Weighted clusters for the spin-3/2 Heisenberg model on the plaquette square lattice, J = (0.5, 1)

Spins 3/2 sit on the infinite plaquette square lattice. Its 2D cell has four sites (A1 to A4), and A2(0,−1) is A2 shifted by (0,−1) cells. Each cell's eight bonds form two symmetry classes:
class 1, J₁ = 0.5: A1–A2, A1–A4, A2–A3, A3–A4 (making squares)
class 2, J₂ = 1: A1–A2(0,−1), A1–A4(−1,0), A2–A3(−1,0), A3–A4(0,1) (making squares)
H = Σ J Sᵢ·Sⱼ counts each bond once, with ħ = 1. Bound the ground-state energy per site, e.

Bounds are rounded outwards (lower ones down, upper ones up). Gaps and percentages come from the printed numbers.

Let c₁, c₂ be the means of ⟨S·S⟩ over each class. Then e = 0.5 c₁ + c₂. Adding angular momenta shows c₁ + 2c₂ ≥ −33/4 on a three-arm star (A1, A2, A2(0,−1), A4(−1,0)). Multiplying by 0.5 gives e ≥ −4.1250.

Any state bounds e from above. These repeat a unit along the given cell vectors, perhaps with commuting or disjoint gates on top, so that interval arithmetic can evaluate them on the infinite lattice.
optimized unit | repeated by | e ≤
four unentangled spins | (1,0) (0,1) | −3.375 + 10⁻⁶
four spins with 8 commuting gates exp(−iθSᶻSᶻ), one a bond, in local axes | (1,0) (0,1) | −3.7043
one 8-site cluster | (1,0) (0,2) | −3.7102
two 8-site clusters joined by eight 2-site gates | (2,0) (1,−2) | −3.7546

For Anderson's cluster bound, spread one cell's total couplings, 2 for c₁ and 4 for c₂, over the matching terms in a cluster, to make an operator W. Averaged over its symmetry copies, ⟨W⟩ = 4e in the ground state, so e ≥ λ/4 for its lowest eigenvalue λ. The weights can be tuned, and other terms added with weights that cancel over equivalent places, since neither changes that average. These are four of 27 clusters tried with tuned weights, each the best trade-off of bound and simplicity in its size range, except III, picked as a weaker contrast:
I, A1 with its four neighbours: A1, A2(0,−1), A4(−1,0), A2, A4
II, A1 with its four neighbours and one further site: A1, A2(0,−1), A4(−1,0), A3(−1,−1), A2, A4
III, a class-1 bond with two of its six neighbours and two further sites: A1, A2, A1(0,1), A2(0,−1), A3(0,−1), A4(0,1)
IV, A1 with its four neighbours and three further sites: A1, A2(0,−1), A4(−1,0), A3(−1,−1), A2, A4, A1(−1,0), A1(0,−1)

The table has certified lower bounds on e, with the number of free weights in brackets. The gap is from a row's best bound to the best trial state's energy, relative to that energy's magnitude, 3.7546.
cluster | sites | bonds by class | equal weights | tuned weights | added pair terms | added four-site terms | gap | seconds
I | 5 | 2+2 | −3.9938 | none free | none free | none free | 6.4% | <0.1
II | 6 | 2+4 | −4.0500 | −3.9756 (1) | −3.9756 (4) | none free | 5.9% | 0.2
III | 6 | 3+2 | −4.4891 | −4.4540 (1) | −4.4178 (4) | none free | 18% | 0.3
IV | 8 | 4+4 | −4.0282 | −3.9756 (2) | −3.9756 (12) | not run | 5.9% | 12
On II, tuned weights close 25% of the gap from −4.0500, added pair terms none and added four-site terms none. The 5 sites of I beat the 6 of III by 0.424.

Number the sites of II from 1 to 6. Each row's terms share its weight evenly.
for | terms | equal weight | mean in a ground state of that W | tuned weight
c₁ | 1–5, 1–6 | 2 | −2.632 | 2
c₂ | 1–2, 1–3 | 2 | −2.530 | 3.4
c₂ | 2–4, 3–4 | 2 | −2.938 | 0.6
Equal weights let c₂ be −2.938 on 2–4 but −2.530 on the equivalent 1–2. Tuning gives these two terms the weights 0.30 and 1.7, and both means become −2.755 in a mixture of the tuned W's lowest states. For total Sᶻ = 1, 2, 3, 4, 5, W's lowest levels are −15.9022, −15.9022, −15.9022, −15.2118, −14.2789, and no other sector goes below the least of them. With these rounded weights, interval Cholesky factorization proves W ≥ −15.9023, so e ≥ −3.9756.

So −3.9756 ≤ e ≤ −3.7546, which is 0.3796 to 0.6006 below the unentangled state's −3.375. Quantum Monte Carlo on 1024 sites at temperature 1/20 gives an uncertified −3.7940 ± 0.0007, 82% of the way from the lower bound to the upper.
uncertified mean | optimum of cluster II | best trial state | difference × coefficient in e
c₁ | −2.4412 | −2.1532 | 0.1440
c₂ | −2.7550 | −2.6780 | 0.0770
The last column adds up to 0.2210, which is cluster II's gap.

Retuning cluster II, without added terms, at other values of J₁ gives these bounds, beside its uncertified means:
J₁ | e ≥ | c₁ | c₂
−0.1 | −3.0912 | 1.50 | −2.94
0.1 | −3.0973 | −1.63 | −2.93
0.3 | −3.5034 | −2.26 | −2.83
0.7 | −4.4744 | −2.54 | −2.70
0.9 | −4.9887 | −2.60 | −2.65
1.3 | −6.0506 | −2.71 | −2.53
Used as a trial state at another J₁, the original ground state has energy e + (c₁)(J₁ − 0.5), which can't be below that row's bound. Since e ≤ −3.7546, J₁ = 1.3 gives c₁ ≥ (−6.0506 + 3.7546)/0.8 ≥ −2.870 and J₁ = 0.1 gives c₁ ≤ (−3.0973 + 3.7546)/(−0.4) ≤ −1.643.